Random isotopes in a harmonic hexagonal close-packed lattice: the zero-point energy

Atoms of mass 1 on the infinite hexagonal close-packed lattice have one displacement x each. A site has 6 in-plane bonds and 6 interlayer bonds. A bond costs ½K(x_i − x_j)², with K = 1 (in-plane) and 3 (interlayer). Independently, with probability 1/2, each atom has its mass multiplied by 4.
Bound the quantum ground-state energy per atom, e, with ħ = 1.

Bounds and ranges, including those in percent, are rounded outwards (lower ends down, upper ends up). Gaps and other percentages come from the printed bounds.

Let ξ = 1 or 1/4 be the factor on an atom's inverse mass, so that ξ_k = ⟨ξᵏ⟩ = 5/8, 17/32, 65/128, 257/512. With D the force-constant matrix in mass-weighted coordinates, e = ½ tr √D per atom. This is 2.40680 to 2.40685 if every ξ = 1, and 1.20340 to 1.20343 if every ξ = 1/4. It is jointly concave in the ξ's and, as a trace norm, jointly convex in their square roots. By Jensen's inequality, the uniform crystal with ξ = 5/8 gives e ≤ 1.9028, and that with ξ = 9/16 = ⟨√ξ⟩² gives e ≥ 1.8051. The latter is also the energy of two pure domains, up to rounding.

At most μ₀ = 1 mode per atom can have ω > 0. The moments μ_k = tr Dᵏ per atom are sums over closed walks on the atoms. Staying has the weight 24/m, and stepping along a bond −K/m. Using one atom j times brings a factor ξ_j:
μ₁ = 24ξ₁ = 15
μ₂ = 576ξ₂ + 60ξ₁² = 5271/16
μ₃ = 13824ξ₃ + 4320ξ₁ξ₂ − 336ξ₁³ = 267915/32
μ₄ = 331776ξ₄ + 138240ξ₁ξ₃ + 69612ξ₂² − 26040ξ₁²ξ₂ + 3912ξ₁⁴ = 115328241/512

Now 2e sums ω over the modes, and μ_k sums ω²ᵏ. By Hölder's inequality, e ≤ ½√(μ₀μ₁) ≤ 1.9365 and e ≥ ½√(μ₁³/μ₂) ≥ 1.6003. Polynomials that are nonnegative for ω ≥ 0 and have no odd power beyond ω, summed over the modes, do better:
(ω − 3)²(ω − 5)²(ω² + 16ω + 79) = ω⁶ − 83ω⁴ + 3811ω² − 15360ω + 17775 ≥ 0, so 30720e ≤ 17775μ₀ + 3811μ₁ − 83μ₂ + μ₃, or e ≤ 1.8220.
ω(ω − 3)²(ω − 5)²(79ω³ + 1264ω² + 7201ω + 15360) = 79ω⁸ − 5597ω⁶ + 145549ω⁴ − 2066175ω² + 3456000ω ≥ 0, so 6912000e ≥ 2066175μ₁ − 145549μ₂ + 5597μ₃ − 79μ₄, or e ≥ 1.7518.

Such polynomials with n double roots need the moments up to μ_2n, and the best roots are Gauss nodes. The moments are exact, from an expansion in the fluctuations of ξ with the listed number of terms.
n | μ_2n/μ_(2n−1) | terms | e ≥ | e ≤ | gap/upper bound | seconds from n − 1 to n
2 | 26.9 | 1700 | 1.761 | 1.818 | 3.1% | 0.007
3 | 28.3 | 25108 | 1.7966 | 1.8104 | 0.76% | 0.05
4 | 29.1 | 342646 | 1.8020 | 1.8086 | 0.36% | 1
The moments haven't caught up with the lower bound from uniform crystals, and 1.8051 ≤ e ≤ 1.8086.

The random mixture lies at most 0.20% above two pure domains. At other probabilities, with n = 3 or the domains for the lower bound:
probability | μ₁ | μ₂ | e ≥ | e ≤ | excess over domains
0.1 | 22.2 | 573.3375 | 2.28646 (domains) | 2.28902 | at most 0.12%
0.25 | 19.5 | 480.61 | 2.1059 (domains) | 2.1099 | at most 0.19%
0.75 | 10.5 | 182.48 | 1.5042 (domains) | 1.5096 | at most 0.36%
0.9 | 7.8 | 96.3375 | 1.3237 (domains) | 1.3273 | at most 0.27%